Charge transfer with three strictly correlated electrons on 5 sites of a square lattice

A finite lattice model has three electrons, at most one per site. The sites are A (0,0), B (0,1), C (2,0), D (2,1), E (3,1):

  A   C
  B   D E

The gate-screened pair energy 120(1/r − 1/√(r² + 4)) is rounded to w = 66, 36, 18, 14, 7, 6 at squared distances r² = 1, 2, 4, 5, 9, 10. For 0 ≤ x ≤ 0.65 the mean occupations are ρ = A 0.4, B 0.35 + x, C 1 − x, D 1 − x, E 0.25 + x. A plan is a mixture of configurations (lists of occupied sites) with these means, and V(x) is the least mean repulsion of any plan.

The pair energies are
   B  C  D  E
A 66 18 14  6
B    14 18  7
C       66 36
D          66

Lower bounds. For a potential u on the sites, let c be the least of repulsion minus summed u over the 10 configurations. Averaging over a plan gives V(x) ≥ c + Σ u_i ρ_i(x), a line of slope u_B + u_E − u_C − u_D. Each u below is optimal at the stated x, and a configuration that attains c is in brackets.
1. At x = 0, u = (0, 0, 82, 111, 70) has c = 98 − 193 = −95 (ACD) and Σuρ = 210.5 − 123x, so V ≥ 115.5 − 123x.
2. At x = 0.65, u = (22, 27, 0, 34, 15) has c = 98 − 83 = 15 (ABD) and Σuρ = 56 + 8x, so V ≥ 71 + 8x.
3. Lines 1 and 2 cross at x ≈ 0.34, where u = (12, 12, 12, 41, 0) has c = 98 − 65 = 33 (ABD) and Σuρ = 62 − 41x, so V ≥ 95 − 41x.
4. Lines 2 and 3 cross at x ≈ 0.49, where u = (7, 12, 7, 41, 0) has c = 98 − 60 = 38 (ABD) and Σuρ = 55 − 36x, so V ≥ 93 − 36x.

Upper bounds. At both ends, and wherever the highest line changes, a plan attains it:
x = 0: 0.4 ACD + 0.35 BCD + 0.25 CDE costs 0.4·98 + 0.35·98 + 0.25·168 = 115.5.
Lines 1 and 3, x = 20.5/82 = 0.25: 0.35 BCD + 0.25 ADE + 0.25 BCE + 0.15 ACD costs 0.35·98 + 0.25·86 + 0.25·57 + 0.15·98 = 84.75.
Lines 3 and 4, x = 2/5 = 0.4: 0.4 BCE + 0.25 ADE + 0.2 BCD + 0.15 ABD costs 0.4·57 + 0.25·86 + 0.2·98 + 0.15·98 = 78.6.
Lines 4 and 2, x = 22/44 = 0.5: 0.5 BCE + 0.25 ABD + 0.15 ADE + 0.1 BDE costs 0.5·57 + 0.25·98 + 0.15·86 + 0.1·91 = 75.
x = 0.65: 0.35 BCE + 0.3 ABE + 0.25 BDE + 0.1 ABD costs 0.35·57 + 0.3·79 + 0.25·91 + 0.1·98 = 76.2.
Mixing neighbouring plans attains it in between, so V is exact throughout. Its greatest sag below its end-to-end chord is 15.63, and relative to that the largest gap was 47% with 2 lines and 2.9% with 3.

At a kink two potentials are optimal, so their difference stops a combination of counts n from fluctuating:
x | slope | in every optimal plan
0.25 | −123 → −41 | n(AB) = 1
0.4 | −41 → −36 | n(AC) = 1
0.5 | −36 → 8 | n(CD) = 1
For any bias b between −123 and −41, V(x) − bx is least at x = 0.25.